Ground state of 13 particles with the Riesz repulsion 1/r² in an annulus

13 identical classical particles are confined to the flat annulus 0.5 ≤ ρ ≤ 1. Each of the 78 pairs adds v = 1/r², with r the straight-line distance. Enclose the lowest energy E₀ over all configurations.

Bounds are rounded outwards (lower ones down, upper ones up) after allowing for numerical error, which can move even a round value. Gaps come from the printed bounds, and shares of the gap are rounded so that they add up.

The tangent in r² at r = 1.47 gives v ≥ 0.92554 − 0.21416r² (rounded outwards). All points lie in a ball of squared radius 1, so Σ_pairs r² ≤ 169, and E₀ ≥ 35.9. A regular 13-gon at ρ = 1 has the distances 0.479, 0.929, 1.326, 1.646, 1.87, 1.985. Unrounded, they give v = 4.365, 1.158, 0.5685, 0.3691, 0.2860, 0.2537, so E₀ ≤ 91.01.

The best of 600 numerical descents (one mirror line), with its particles grouped by ρ, and with distances and energies from the unrounded positions:
particles | ρ | azimuths φ (°) | nearest r | Σv within
3 | 0.5 | 55 168 302 | 0.54 to 0.56 | 4.054
10 | 1 | 0 35 75 110 144 183 218 251 286 325 | 0.54 to 0.6 | 41.576
Pairs between rows add 39.313. The total, verified and rounded up, gives E₀ ≤ 84.95.

Let K(x, x′) = Σ_m K_m(ρ, ρ′) cos m(φ − φ′). If each K_m is a positive semidefinite form in a few functions of ρ, then Σ_ij K, with i = j included, is a sum of squares. Subtracting it and sharing the one-body terms among the pairs gives E₀ ≥ 78 min [v − 2K(x, x′) + W(x) + W(x′)] with W = −K(x, x)/12. With functions adapted to the trial configuration above, a semidefinite program picks K at sampled positions, and the minimum is then bounded rigorously on small cells that cover all positions. Its dual, the relaxed optimum, is a pair distribution that no configuration need have. The table gives its (uncertified) particle count and mean ρ in zones cut midway between the rows above. Gaps are relative to 13a|v′(a)| = 83.8, with a = 0.557 the median nearest distance.
functions for m = 0, 1, … | relaxed optimum | lower bound | gap | seconds
2 1 1 1 | 0.01 at 0.63, 12.99 at 1 | 60.9 | 29% | 6.5
3 2 2 1 1 1 | 0.02 at 0.57, 12.98 at 1 | 76.94 | 9.6% | 5.9
4 3 3 2 2 2 1 1 1 | 2.49 at 0.5, 10.51 at 1 | 84.07 | 1.1% | 6.8
5 4 4 4 3 3 3 2 2 2 1 1 1 | 2.52 at 0.5, 10.48 at 1 | 84.48 | 0.56% | 7.6
7 5 5 5 5 5 4 4 4 4 3 3 2 2 2 2 1 1 1 | 2.49 at 0.5, 10.51 at 1 | 84.53 | 0.50% | 7.5

A harmonic costs nothing on a thin ring where its own sum vanishes. On the trial's largest row, the unrounded angles give Σ_ij cos m(φ − φ′) = 0.01, 0.01, 0.22, 0.05, 0.02, 0.15, 0.86, 0.18, 1.02, 92.14, 1.18, 0.25, 5.06, 0.26 for m = 1 to 14. Of the best kernel's gap of 0.42 (with shares from unrounded values), 69% is the trial's Σ_ij K, led by m = 0 (35%), m = 3 (12%), m = 7 (9%) and m = 13 (4%). Passing from sampled positions to whole cells loses 2%, and the rest is pairs above the minimum.

The number n of particles with ρ < 0.75 is 3 in the trial and 2.49 in the best kernel's relaxed optimum. Once n is fixed, pairs with two, one or no particles there can have separate minima. For n = 3 a new kernel gives 3 × 1.04702 + 30 × 1.15837 + 45 × 1.04137 ≥ 84.75. One more kernel is made for n = 0 to 2 together and one for n = 4 to 13 together (35 s in all), and each n takes the best bound from any kernel, the earlier ones included:
n | E, at least
0 | 85.74
1 | 85.83
2 | 84.80
3 | 84.75
4 | 87.38
5 | 90.59
6 to 13 | 93.40
Bounds above 84.95 rule out all but n = 2 and 3 for a ground state. In all, 84.75 ≤ E₀ ≤ 84.95, a gap of 0.24% against the tangent's 59%.